Testing a trial state with one node for a Coulomb-plus-cubic potential on the half-line

(a) A particle on the half-line x > 0, with ψ(0) = 0, has H = −d²/dx² + V with V = x³ − 1/x (ħ²/2m = 1). E₀ < E₁ < … are its levels. Writing ψ = xf(x) makes f a radial function in 3 dimensions, with ∇²f = f″ + 2f′/x and weight x². The state f = (x − 3/4)φ with φ = e^(−2x) has as many nodes as the eigenfunction of E₁, and mean energy C. Prove or refute the claim E₁ ≤ C.
(b) As in (a), with V = 2x³ − 1/x and f = (x − 2/3)φ.

Bounds are rounded outwards (lower ones down, upper ones up), and C is rounded towards E₁. Gaps and percentages come from the rounded numbers as printed.

(a) The variational principle covers the trial state only if it is orthogonal to the exact lowest state. Here f′/φ = 5/2 − 2x. Averaging over the normalized φ², ⟨xⁿ⁺¹⟩/⟨xⁿ⟩ = (n + 3)/4, so ⟨1/x⟩ = 2, ⟨x⟩ = 3/4, ⟨x²⟩ = 3/4, ⟨x³⟩ = 15/16, ⟨x⁴⟩ = 45/32 and ⟨x⁵⟩ = 315/128. Then
  norm = ⟨x² − 3x/2 + 9/16⟩ = 3/4 − 9/8 + 9/16 = 3/16
  kinetic = ⟨4x² − 10x + 25/4⟩ = 3 − 15/2 + 25/4 = 7/4
  potential = ⟨x⁵ − 3x⁴/2 + 9x³/16 − x + 3/2 − 9/(16x)⟩ = 315/128 − 135/64 + 135/256 − 3/4 + 3/2 − 9/8 = 129/256
so C = (7/4 + 129/256)/(3/16) = 577/48 > 12.02.

Let ξ = P exp(−∫W dx) have one node in x > 0. States that vanish at ξ's node form a subspace of codimension one, on which Barta's argument works on each side, so E₁ ≥ inf U with U = Hξ/ξ = V + div W − W² + (2WP′ − ∇²P)/P and div W = W′ + 2W/x. W is chosen to cancel the pole, and primes mean d/dx. Take P = x − 4/5 and W = 25x/16. Then
  2WP′ − ∇²P = 25x/8 − 2/x = (25/8 + 5/(2x))(x − 4/5)
  V + div W − W² = x³ − 625x²/256 + 75/16 − 1/x
  U = x³ − 625x²/256 + 125/16 + 3/(2x)
  x(U − 19/3) = x⁴ − 625x³/256 + 71x/48 + 3/2 = x(x − 5/3)²(x + 685/768) + (25/128)(x − 8/3)² + 299x/6912 + 1/9 ≥ 0
so E₁ ≥ 19/3 > 6.33.

A second Ritz value is always an upper bound. Take φ = x e^(−3x) and the orthogonal χ = (x − 5/6)φ. Matrix elements are taken as (g, Hh) = ∫(g′h′ + Vgh). Averaging over the normalized φ², ⟨xⁿ⁺¹⟩/⟨xⁿ⟩ = (n + 5)/6, so ⟨1/x²⟩ = 3, ⟨1/x⟩ = 3/2, ⟨x⟩ = 5/6, ⟨x²⟩ = 5/6, ⟨x³⟩ = 35/36, ⟨x⁴⟩ = 35/27 and ⟨x⁵⟩ = 35/18. Then
  (φ, Hφ) = ⟨x³ + 9 − 7/x + 1/x²⟩ = 35/36 + 9 − 21/2 + 3 = 89/36
  (φ, Hχ) = ⟨x⁴ − 5x³/6 + 9x − 35/2 + 47/(6x) − 5/(6x²)⟩ = 35/27 − 175/216 + 15/2 − 35/2 + 47/4 − 5/2 = −19/72
  (χ, Hχ) = ⟨x⁵ − 5x⁴/3 + 25x³/36 + 9x² − 28x + 323/12 − 295/(36x) + 25/(36x²)⟩ = 35/18 − 175/81 + 875/1296 + 15/2 − 70/3 + 323/12 − 295/24 + 25/12 = 1729/1296
  ‖χ‖² = ⟨x² − 5x/3 + 25/36⟩ = 5/6 − 25/18 + 25/36 = 5/36
The Ritz values solve (E − 89/36)(E − 1729/180) = 361/720, so E₀ ≤ 1087/180 − √((107/30)² + 361/720) < 2.41 and E₁ ≤ 1087/180 + √((107/30)² + 361/720) < 9.68. That is less than C, so the claim is true here.

So 6.33 ≤ E₁ ≤ 9.68, a gap of 54% of the spacing E₁ − E₀ (6.20). Numerically (uncertified) E₁ ≈ 8.279. On the same scale the lower bound misses it by 31%, and the upper by 23%.

(b) Here f′/φ = 7/3 − 2x. Averaging over the normalized φ², ⟨xⁿ⁺¹⟩/⟨xⁿ⟩ = (n + 3)/4, so ⟨1/x⟩ = 2, ⟨x⟩ = 3/4, ⟨x²⟩ = 3/4, ⟨x³⟩ = 15/16, ⟨x⁴⟩ = 45/32 and ⟨x⁵⟩ = 315/128. Then
  norm = ⟨x² − 4x/3 + 4/9⟩ = 3/4 − 1 + 4/9 = 7/36
  kinetic = ⟨4x² − 28x/3 + 49/9⟩ = 3 − 7 + 49/9 = 13/9
  potential = ⟨2x⁵ − 8x⁴/3 + 8x³/9 − x + 4/3 − 4/(9x)⟩ = 315/64 − 15/4 + 5/6 − 3/4 + 4/3 − 8/9 = 979/576
so C = (13/9 + 979/576)/(7/36) = 1811/112 > 16.16.

Take P = x − 5/6 and W = 9x/4 − 27/40. Then
  2WP′ − ∇²P = 9x/2 − 27/20 − 2/x = (9/2 + 12/(5x))(x − 5/6)
  V + div W − W² = 2x³ − 81x²/16 + 243x/80 + 10071/1600 − 47/(20x)
  U = 2x³ − 81x²/16 + 243x/80 + 17271/1600 + 1/(20x)
  x(U − 53/5) = 2x⁴ − 81x³/16 + 243x²/80 + 311x/1600 + 1/20 = (x − 13/10)²(2x² + 11x/80 + 3/200) + x/1000 + 493/20000 ≥ 0
so E₁ ≥ 53/5 = 10.6.

Take φ = x² e^(−4x) and the orthogonal χ = (x − 7/8)φ. Averaging over the normalized φ², ⟨xⁿ⁺¹⟩/⟨xⁿ⟩ = (n + 7)/8, so ⟨1/x²⟩ = 32/15, ⟨1/x⟩ = 4/3, ⟨x⟩ = 7/8, ⟨x²⟩ = 7/8, ⟨x³⟩ = 63/64, ⟨x⁴⟩ = 315/256 and ⟨x⁵⟩ = 3465/2048. Then
  (φ, Hφ) = ⟨2x³ + 16 − 17/x + 4/x²⟩ = 63/32 + 16 − 68/3 + 128/15 = 1841/480
  (φ, Hχ) = ⟨2x⁴ − 7x³/4 + 16x − 35 + 167/(8x) − 7/(2x²)⟩ = 315/128 − 441/256 + 14 − 35 + 167/6 − 112/15 = 403/3840
  (χ, Hχ) = ⟨2x⁵ − 7x⁴/2 + 49x³/32 + 16x² − 53x + 58 − 1505/(64x) + 49/(16x²)⟩ = 3465/1024 − 2205/512 + 3087/2048 + 14 − 371/8 + 58 − 1505/48 + 98/15 = 42659/30720
  ‖χ‖² = ⟨x² − 7x/4 + 49/64⟩ = 7/8 − 49/32 + 49/64 = 7/64
The Ritz values solve (E − 1841/480)(E − 42659/3360) = 162409/1612800, so E₀ ≤ 27773/3360 − √((2481/560)² + 162409/1612800) < 3.83 and E₁ ≤ 27773/3360 + √((2481/560)² + 162409/1612800) < 12.71. That is less than C, so the claim is true here.

So 10.60 ≤ E₁ ≤ 12.71, a gap of 26% of the spacing E₁ − E₀ (8.15). Numerically (uncertified) E₁ ≈ 11.141. On the same scale the lower bound misses it by 6.6%, and the upper by 19%.